A particle in a convex hexagon

The vertices are A(7, 0), B(9, 2), C(4, 7), D(1, 5), E(0, 3) and F(0, 1). Bound the lowest eigenvalue λ of the continuum −∇² with hard walls.

Bounds are rounded outwards (lower ones down, upper ones up), and mean energies are rounded up. Gaps and errors come from the printed bounds.

Each side has a linear function d that vanishes on it, and a point's distance from it is d/|∇d|.

side | function | length | value at (4, 3) | length/distance
AB | d₁ = y + 7 − x | 2√2 | 6 | 2/3
BC | d₂ = 11 − x − y | 5√2 | 4 | 5/2
CD | d₃ = 2x + 13 − 3y | √13 | 12 | 13/12
DE | d₄ = 2x + 3 − y | √5 | 8 | 5/8
EF | d₅ = x | 2 | 4 | 1/2
FA | d₆ = x + 7y − 7 | 5√2 | 18 | 25/9

The area is S = 39, the perimeter P = 24.8122, and the last column adds up to Q = 8.1528. As 17d₂ + 6d₃ + 5d₆ = 230, the inradius is R ≤ 230/(17√2 + 6√13 + 25√2) ≤ 2.839. With j = 2.4048255… the first zero of J₀, the classical inequalities for convex regions give:

name | inequality | bound
Hersch | λ ≥ (π/2R)² | 0.3061
Makai | λ ≥ (πP/4S)² | 0.2496
Faber–Krahn | λ ≥ πj²/S | 0.4658
Pólya–Szegő | λ ≤ j²Q/2S | 0.6045
Pólya | λ ≤ (πP/2S)² | 0.9988

Next, |∇ψ|² = (5/9)(∂yψ)² + (1/18)(3∂xψ − 2∂yψ)² + (1/18)(3∂xψ + 2∂yψ)². The longest chords in these directions are (46/7)×(0, 1) (between C and (4, 3/7)), (11/5)×(3, −2) (between D and (38/5, 3/5)) and 2×(3, 2) (between F and (6, 5)). On a chord t×v, the squared derivative along v costs at least π²/t², so λ ≥ π²(245/19044 + 25/2178 + 1/72) ≥ 0.3773.

Barta's bound is the infimum of −∇²φ/φ for a positive φ. With φ = d₁^0.4 d₂^0.9 d₃^0.7 d₄^0.1 d₅^0.6 d₆^0.8 that ratio is

0.48/d₁² + 0.18/d₂² + 2.73/d₃² + 0.45/d₄² + 0.24/d₅² + 8/d₆² + 2.8/(d₁d₃) + 0.24/(d₁d₄) + 0.48/(d₁d₅) − 3.84/(d₁d₆) − 1.26/(d₂d₃) + 0.18/(d₂d₄) + 1.08/(d₂d₅) + 11.52/(d₂d₆) − 0.98/(d₃d₄) − 1.68/(d₃d₅) + 21.28/(d₃d₆) − 0.24/(d₄d₅) + 0.8/(d₄d₆) − 0.96/(d₅d₆).

Exact Bernstein coefficients on 20 triangles show it to be at least 0.35. At (3.4, 3.6), where d = (7.2, 4, 9, 6.2, 3.4, 21.6), it is 0.3509. This bound is below Faber–Krahn's.

Crouzeix–Raviart elements prove λ₂ ≥ 1.09, so Temple's bound is mean − variance/(1.09 − mean). The trial states are d₁d₂d₃d₄d₅d₆ times a polynomial. The mean energy and variance below belong to the polynomial that is best for Temple, and Rayleigh's upper bound has its own.

degree | terms | mean | variance | Temple | Rayleigh | gap/Rayleigh | time
0 | 1 | 0.6523 | 0.1514 | 0.3064 | 0.6523 | 53% | 7 ms
1 | 3 | 0.59326 | 0.0748 | 0.4426 | 0.5810 | 24% | 6 ms
2 | 6 | 0.6213 | 0.0661 | 0.4802 | 0.5581 | 14% | 8 ms
4 | 15 | 0.6335 | 0.060123 | 0.5017 | 0.5448 | 7.9% | 20 ms
6 | 28 | 0.6357 | 0.0570 | 0.5102 | 0.5401 | 5.5% | 20 ms
8 | 45 | 0.6374 | 0.0553 | 0.5152 | 0.5383 | 4.3% | 50 ms

Lehmann–Goerisch with 771 quintic finite-element functions gives 0.5370772 ≤ λ ≤ 0.5370775. Measured from the latter, Temple's error at degree 8 is about 18 times Rayleigh's. At E, with 153.4°, ψ grows as r^1.17, but these polynomials as r².